Ground-state bootstrap of three planar rotors with ferromagnetic coupling

The angles φⱼ have period 2π, and nⱼ = −i ∂/∂φⱼ has no cut-off. H = n₁² + 2n₂² + n₃² + V, with
  V = 2 cos φ₁ + cos φ₂ − 4 cos φ₃ − 4 cos(φ₁ − φ₃) − 4 cos(φ₁ − φ₂).
Bound the ground energy E₀ on both sides.

Bounds, including derived ones, are rounded outwards (lower ones down, upper ones up). Gaps and growth factors come from the printed numbers.

The ground state is invariant under (φ₁, φ₂, φ₃) → (−φ₁, −φ₂, −φ₃). For an angle θ, write i[H, θ] = 2κm with [θ, m] = i, and V′ = i[m, V]. The stationarity of m sin tθ is the recursion 2κt⟨m cos tθ m⟩ = ⟨V′ sin tθ⟩ − ½κt³⟨cos tθ⟩. For instance, at t = 1:
  θ = φ₁: κ = 1, m = n₁, V′ = −2 sin φ₁ + 4 sin(φ₁ − φ₃) + 4 sin(φ₁ − φ₂)
    ⟨m cos θ m⟩ = −0.5 − 0.25⟨cos φ₁⟩ + ⟨cos φ₂⟩ + ⟨cos φ₃⟩ + 0.5⟨cos 2φ₁⟩ − ⟨cos(2φ₁ − φ₃)⟩ − ⟨cos(2φ₁ − φ₂)⟩
  θ = φ₁ − φ₃: κ = 2, m = 0.5n₁ − 0.5n₃, V′ = −sin φ₁ − 2 sin φ₃ + 4 sin(φ₁ − φ₃) + 2 sin(φ₁ − φ₂)
    ⟨m cos θ m⟩ = 0.5 + 0.25⟨cos φ₁⟩ − 0.125⟨cos φ₃⟩ − 0.25⟨cos(φ₁ − φ₃)⟩ + 0.25⟨cos(φ₂ − φ₃)⟩ + 0.125⟨cos(2φ₁ − φ₃)⟩ − 0.25⟨cos(φ₁ − 2φ₃)⟩ − 0.5⟨cos(2φ₁ − 2φ₃)⟩ − 0.25⟨cos(2φ₁ − φ₂ − φ₃)⟩
  θ = φ₁ − φ₂: κ = 3, m = (n₁ − 2n₂)/3, V′ = (−2 sin φ₁ + 2 sin φ₂ + 4 sin(φ₁ − φ₃) + 12 sin(φ₁ − φ₂))/3
    ⟨m cos θ m⟩ = (12 − 2⟨cos φ₁⟩ − 2⟨cos φ₂⟩ − 9⟨cos(φ₁ − φ₂)⟩ + 4⟨cos(φ₂ − φ₃)⟩ + 2⟨cos(2φ₁ − φ₂)⟩ + 2⟨cos(φ₁ − 2φ₂)⟩ − 4⟨cos(2φ₁ − φ₂ − φ₃)⟩ − 12⟨cos(2φ₁ − 2φ₂)⟩)/36

For a real periodic F, H is the local energy ε = (H exp F)/exp F plus a positive form in the operators ∂ⱼ − ∂ⱼF. Take
  F = −0.4 cos φ₁ − 0.2 cos φ₂ + 0.9 cos φ₃ + 0.7 cos(φ₁ − φ₃) + 0.6 cos(φ₁ − φ₂)
  ∂₁F = 0.4 sin φ₁ − 0.7 sin(φ₁ − φ₃) − 0.6 sin(φ₁ − φ₂)
  ∂₂F = 0.2 sin φ₂ + 0.6 sin(φ₁ − φ₂)
  ∂₃F = −0.9 sin φ₃ + 0.7 sin(φ₁ − φ₃)
  ε = −1.555 + 1.21 cos φ₁ + 0.84 cos φ₂ − 2.82 cos φ₃ + 0.08 cos 2φ₁ − 2.6 cos(φ₁ − φ₃) − 2.2 cos(φ₁ − φ₂) + 0.04 cos 2φ₂ − 0.42 cos(φ₂ − φ₃) + 0.405 cos 2φ₃ − 0.28 cos(2φ₁ − φ₃) − 0.24 cos(2φ₁ − φ₂) + 0.63 cos(φ₁ − 2φ₃) − 0.24 cos(φ₁ − 2φ₂) + 0.49 cos(2φ₁ − 2φ₃) + 0.42 cos(2φ₁ − φ₂ − φ₃) + 0.54 cos(2φ₁ − 2φ₂)
A sum of squares proves ε ≥ −6.5, so E₀ ≥ −6.5.

At level L, an operator O combines products of up to L of V's exponentials, and of up to L − 1 with one nⱼ. Every state has ⟨O†O⟩ ≥ 0, and the ground state is stationary and has ⟨O†[H, O]⟩ ≥ 0 too. The least and greatest ⟨H⟩ that they allow bound E₀, by exactly checked semidefinite duals. The gap is from the lower bound to the best trial energy, relative to the zero-point energy, E₀ − min V ≈ 4.47.

L | operators | lower, from ⟨O†O⟩ alone | lower | upper | gap | seconds
1 | 14 | −6.14 | −5.91 | none | 0.13 | 0.1
2 | 78 | −5.389 | −5.332 | −4.18 | 0.0040 | 21

Trial states give E₀ ≤ −4.75 (a product state) and E₀ ≤ −5.314 (all |nⱼ| ≤ 9). With constraints left out at level 2:

restriction | lower | distance from the best trial energy grows by
⟨O†[H, O]⟩ ≥ 0 only at level 1, stationarity kept | −5.384 | ×3.9
no new operator uses φ₁ − φ₂ | −5.413 | ×5.5
no new operator uses φ₃ | −5.374 | ×3.3

The constraints bound other means too. The last two columns are uncertified.

mean of | certified at level 2, with ⟨H⟩ ≤ the trial energy | an optimum of ⟨O†O⟩ ≥ 0 at level 1 | product state
cos(φ₁ − φ₂) | [0.638, 0.688] | 0.69 | 0.59
cos(φ₁ − φ₃) | [0.39, 0.54] | 0.48 | 0.40
cos φ₁ | [−0.07, 0.15] | −0.12 | −0.14
cos φ₂ | [−0.21, −0.01] | −0.28 | −0.31

O = −sin φ₁ − 0.4 sin φ₂ − 0.7 sin φ₃ − 0.3 sin(φ₁ − φ₃) + 0.1 sin(φ₁ − φ₂) has zero mean, ⟨O[H, O]⟩ ≤ 1.017 and ⟨O²⟩ ≥ 2.241, so E₁ − E₀ ≤ 0.454 (diagonalization gives 0.300). The harmonic approximation min V + ½Σω, with min V ≈ −9.786 and ω ≈ 1.42, 3.47, 5.20, gives −4.741, which is provably too high.